A ladder of bounds on the lowest ¹A₁, ³B₂ and ¹B₂ levels of H₅³⁺ (zigzag, R = 3 bohr)

Two electrons move in the continuum around fixed nuclei: H(1), H(2), H(3), H(4) and H(5) form a planar zigzag with bonds R and angles of 120°, where R = 3. In atomic units Ĥ = h₁ + h₂ + 1/r₁₂, with h = −∇²/2 − 1/r_H(1) − 1/r_H(2) − 1/r_H(3) − 1/r_H(4) − 1/r_H(5). Energies omit the nuclear repulsion, 4·1/3 + 3·1/5.196 + 2·1/7.937 + 1/10.392 ≈ 2.259. The point group is C2v, with H(1) at (0, −5.20, −0.60), H(2) at (0, −2.60, 0.90) and H(3) at (0, 0, −0.60) and the others placed by symmetry. In each of the sectors ¹A₁ (totally symmetric), ³B₂ (transforming like y) and ¹B₂, the levels are E₀ ≤ E₁ ≤ …, with each multiplet counted once. Enclose E₀.

Bounds are rounded outwards (lower ones and ρ down, upper ones up). Percentage gaps come from the printed numbers.

The simplest bound unites the centres. With the hydrogen-like g_A = −∇²/2 − 5/r_A, h = (1/5)g_H(1) + (1/5)g_H(2) + (1/5)g_H(3) + (1/5)g_H(4) + (1/5)g_H(5), so dropping the repulsion and filling each g's shells gives at least −25 for singlets (1s²) and −15.625 for triplets (1s 2s). The states of h below −0.56 are counted by the eigenvalues above 1 of its Birman–Schwinger kernel. Expanding that in 2530 Sturmians, with a bound on the rest, shows that eigenvalue number 25 is at most 0.997, so there are only 24: 9×a₁ + 8×b₂ + 4×b₁ + 3×a₂. Gaussian orbitals |i⟩ approximate those, and a₁ + b₂ more allow for correlation. Bounds on their residuals prove h ≥ Σ eᵢ|i⟩⟨i| − 0.56(1 − P), where P projects on all 26. These are the main ones used below, with their radius about the centre of charge, their mean inverse distance from each kind of centre (which shows where they sit) and their e:

orbital | √⟨r²⟩ | ⟨1/r_H(1)⟩ | ⟨1/r_H(2)⟩ | ⟨1/r_H(3)⟩ | e
1a₁ | 2.24 | 0.21 | 0.45 | 0.76 | −1.6222
1b₂ | 3.36 | 0.27 | 0.58 | 0.33 | −1.4899
2a₁ | 3.53 | 0.31 | 0.43 | 0.60 | −1.3692
2b₂ | 4.97 | 0.53 | 0.31 | 0.23 | −1.2031
3a₁ | 4.5 | 0.44 | 0.35 | 0.33 | −1.1924

¹A₁ has 10·11/2 (a₁⊗a₁) + 9·10/2 (b₂⊗b₂) + 4·5/2 (b₁⊗b₁) + 3·4/2 (a₂⊗a₂) = 116 configurations. ³B₂ has 10·9 (a₁⊗b₂) + 4·3 (b₁⊗a₂) = 102 configurations. ¹B₂ has 10·9 (a₁⊗b₂) + 4·3 (b₁⊗a₂) = 102 configurations. Without repulsion a configuration has its bare energy, the sum of its e. A state with an electron outside P is only known to lie above −1.6222 − 0.56 = −2.1822, a ceiling on every bound from these orbitals. Bazley's projection restores part of the repulsion: by Cauchy–Schwarz, 1/r₁₂ is at least the operator that is (Q r₁₂ Q)⁻¹ on a set Q of configurations and 0 elsewhere, so that replacement lowers every level.

Alone in Q, a configuration is lifted by 1/⟨r₁₂⟩, which is less than its true ⟨1/r₁₂⟩, while the others stay at their bare energies. The lowest few are:

sector | configuration | bare | ⟨r₁₂⟩ | bare + 1/⟨r₁₂⟩ | ⟨1/r₁₂⟩
¹A₁ | (1a₁)² | −1.6222 − 1.6222 = −3.2444 | 2.830 | −2.89 | 0.487
¹A₁ | 1a₁ 2a₁ | −1.6222 − 1.3692 = −2.9914 | 3.446 | −2.70 | 0.495
¹A₁ | (1b₂)² | −1.4899 − 1.4899 = −2.9798 | 4.075 | −2.73 | 0.404
¹A₁ | 1a₁ 3a₁ | −1.6222 − 1.1924 = −2.8146 | 4.458 | −2.59 | 0.328
³B₂ | 1a₁ 1b₂ | −1.6222 − 1.4899 = −3.1121 | 4.492 | −2.89 | 0.256
³B₂ | 1b₂ 2a₁ | −1.4899 − 1.3692 = −2.8591 | 5.473 | −2.68 | 0.228
³B₂ | 1a₁ 2b₂ | −1.6222 − 1.2031 = −2.8253 | 5.114 | −2.63 | 0.229
³B₂ | 1b₂ 3a₁ | −1.4899 − 1.1924 = −2.6823 | 5.105 | −2.49 | 0.250
¹B₂ | 1a₁ 1b₂ | −1.6222 − 1.4899 = −3.1121 | 2.830 | −2.76 | 0.477
¹B₂ | 1b₂ 2a₁ | −1.4899 − 1.3692 = −2.8591 | 3.093 | −2.54 | 0.464
¹B₂ | 1a₁ 2b₂ | −1.6222 − 1.2031 = −2.8253 | 5.030 | −2.63 | 0.272
¹B₂ | 1b₂ 3a₁ | −1.4899 − 1.1924 = −2.6823 | 4.851 | −2.48 | 0.350

With Q made of all configurations of the lowest orbitals (57 s in all), each sector's first two levels are bounded as follows:

orbitals | size of Q in ¹A₁ | E₀ ≥ | E₁ ≥ | size of Q in ³B₂ | E₀ ≥ | E₁ ≥ | size of Q in ¹B₂ | E₀ ≥ | E₁ ≥
1 | 1 | −2.9914 | −2.9798 | 0 | −3.1121 | −2.8591 | 0 | −3.1121 | −2.8591
2 | 2 | −2.9914 | −2.9008 | 1 | −2.8895 | −2.8591 | 1 | −2.8591 | −2.8253
3 | 4 | −2.9111 | −2.8146 | 2 | −2.8876 | −2.8253 | 2 | −2.8253 | −2.7666
4 | 6 | −2.9110 | −2.8146 | 4 | −2.8866 | −2.6823 | 4 | −2.7722 | −2.6823
6 | 10 | −2.9095 | −2.7161 | 6 | −2.8864 | −2.6497 | 6 | −2.7719 | −2.6066
9 | 18 | −2.9087 | −2.7133 | 13 | −2.8847 | −2.6456 | 13 | −2.7684 | −2.6048
13 | 38 | −2.9068 | −2.7110 | 23 | −2.8842 | −2.6451 | 23 | −2.7674 | −2.6042
24 | 97 | −2.9062 | −2.7088 | 84 | −2.8834 | −2.6427 | 84 | −2.7652 | −2.5985
25 | 107 | −2.9059 | −2.7084 | 92 | −2.8832 | −2.6426 | 92 | −2.7652 | −2.5984
26 | 116 | −2.9058 | −2.7079 | 102 | −2.8831 | −2.6421 | 102 | −2.7647 | −2.5982

For a normalized ψ of K symmetrized correlated Gaussians, λ = ⟨Ĥ⟩ is an upper bound and r = (Ĥ − λ)ψ is the residual. If λ < ρ ≤ E₁, then (Ĥ − E₀)(Ĥ − ρ) ≥ 0, which gives Temple's E₀ ≥ λ − ‖r‖²/(ρ − λ). Even with half its kinetic energy, h is certified to stay above −2.6. So with T the electrons' kinetic energy and any s > 0, Ĥ + c ≥ (T + s)/2 for c = 5.2 + s/2. Dividing the product by Ĥ + c discounts the residual's short wavelengths, and gives the weighted bound E₀ ≥ λ − μ(ρ + c)/(ρ − λ) for a certified μ ≥ 2⟨r|(T + s)⁻¹|r⟩. Both norms are rounded up far enough to cover the rounding of λ.

¹A₁ has ρ = −2.708, s = 1 and c = 5.7:

K | λ | ‖r‖² | μ | Temple's bound | weighted bound | seconds
4 | −2.845 | 0.467 | 0.0600 | −6.26 | −4.156 | 0.3
8 | −2.877 | 0.397 | 0.0313 | −5.23 | −3.432 | 0.6
16 | −2.891 | 0.298 | 0.0121 | −4.52 | −3.089 | 1.3
32 | −2.8962 | 0.172 | 0.00360 | −3.811 | −2.9535 | 2.9
64 | −2.8976 | 0.0853 | 0.000643 | −3.348 | −2.9078 | 8.8
128 | −2.89787 | 0.0334 | 8.24×10⁻⁵ | −3.074 | −2.89917 | 28
256 | −2.897902 | 0.0188 | 1.13×10⁻⁵ | −2.9970 | −2.898081 | 100

In the last row ρ − λ = 0.189902, so the weighted bound subtracts 1.13×10⁻⁵·2.992/0.189902 ≤ 0.000179.

³B₂ has ρ = −2.643, s = 1 and c = 5.7:

K | λ | ‖r‖² | μ | Temple's bound | weighted bound | seconds
4 | −2.833 | 0.524 | 0.0647 | −5.60 | −3.874 | 0.3
8 | −2.859 | 0.391 | 0.0272 | −4.67 | −3.244 | 0.7
16 | −2.871 | 0.299 | 0.0107 | −4.19 | −3.015 | 1.6
32 | −2.8762 | 0.172 | 0.00260 | −3.614 | −2.9103 | 3.2
64 | −2.87723 | 0.0818 | 0.000436 | −3.227 | −2.88293 | 9.1
128 | −2.877392 | 0.0306 | 5.12×10⁻⁵ | −3.008 | −2.878060 | 29
256 | −2.8774110 | 0.0125 | 6.13×10⁻⁶ | −2.9308 | −2.8774910 | 110

In the last row ρ − λ = 0.2344110, so the weighted bound subtracts 6.13×10⁻⁶·3.057/0.2344110 ≤ 0.0000800.

¹B₂ has ρ = −2.599, s = 1 and c = 5.7:

K | λ | ‖r‖² | μ | Temple's bound | weighted bound | seconds
4 | −2.690 | 0.604 | 0.0825 | −9.33 | −5.502 | 0.3
8 | −2.724 | 0.516 | 0.0486 | −6.86 | −3.930 | 0.6
16 | −2.743 | 0.379 | 0.0177 | −5.38 | −3.125 | 1.3
32 | −2.7504 | 0.217 | 0.00429 | −4.19 | −2.8383 | 2.8
64 | −2.7520 | 0.115 | 0.000801 | −3.504 | −2.7683 | 7.2
128 | −2.75235 | 0.0476 | 0.000109 | −3.063 | −2.75456 | 26
256 | −2.752390 | 0.0183 | 1.43×10⁻⁵ | −2.872 | −2.752680 | 98

In the last row ρ − λ = 0.153390, so the weighted bound subtracts 1.43×10⁻⁵·3.101/0.153390 ≤ 0.000290.

Here are the lower bounds together. In brackets is each one's gap to the best upper bound, relative to the ionization energy (the ion's ground energy, from a separate trial function, less this level's upper bound: −1.621 + 2.897 = 1.276 for ¹A₁, −1.621 + 2.877 = 1.256 for ³B₂, −1.621 + 2.752 = 1.131 for ¹B₂).

method | ¹A₁ | ³B₂ | ¹B₂
united centres | −25 (1732%) | −15.625 (1015%) | −25 (1967%)
bare | −3.2444 (27%) | −3.1121 (19%) | −3.1121 (32%)
Bazley, one configuration | −2.9914 (7.3%) | −2.8895 (0.96%) | −2.8591 (9.4%)
Bazley, 26 orbitals | −2.9058 (0.62%) | −2.8831 (0.45%) | −2.7647 (1.1%)
Temple | −2.9970 (7.8%) | −2.9308 (4.3%) | −2.872 (11%)
weighted | −2.898081 (0.014%) | −2.8774910 (0.0064%) | −2.752680 (0.026%)
E₀ ∈ | [−2.898081, −2.897902] | [−2.8774910, −2.8774110] | [−2.752680, −2.752390]

³B₂ − ¹A₁ is in [0.0204110, 0.0206700], and the first row whose bound on ³B₂ proves that order is "Bazley, one configuration". ¹B₂ − ¹A₁ is in [0.145222, 0.145691], and the first row whose bound on ¹B₂ proves that order is "Bazley, one configuration". Adding at least 2.258 for the centres puts ¹A₁ above −0.641, at least 0.359 above separated ground-state H + H + H⁺ + H⁺ + H⁺ (−1/2 − 1/2 = −1). Adding at least 2.258 for the centres puts ³B₂ above −0.620, at least 0.380 above separated ground-state H + H + H⁺ + H⁺ + H⁺. The lowest triplet is ³B₂, as the same methods give ³A₁ ≥ −2.7373, ³B₁ ≥ −2.3588 and ³A₂ ≥ −2.2902. The last trial functions have these means, which are not bounds (Σ runs over the electrons, and equivalent centres are averaged):

state | kinetic energy | r₁₂ | 1/r₁₂ | Σ1/r_H(1) | Σ1/r_H(2) | Σ1/r_H(3)
¹A₁ | 0.905 | 4.86 | 0.247 | 0.509 | 1.019 | 0.993
³B₂ | 0.969 | 5.38 | 0.209 | 0.539 | 1.048 | 0.882
¹B₂ | 1.002 | 4.44 | 0.271 | 0.588 | 0.827 | 1.194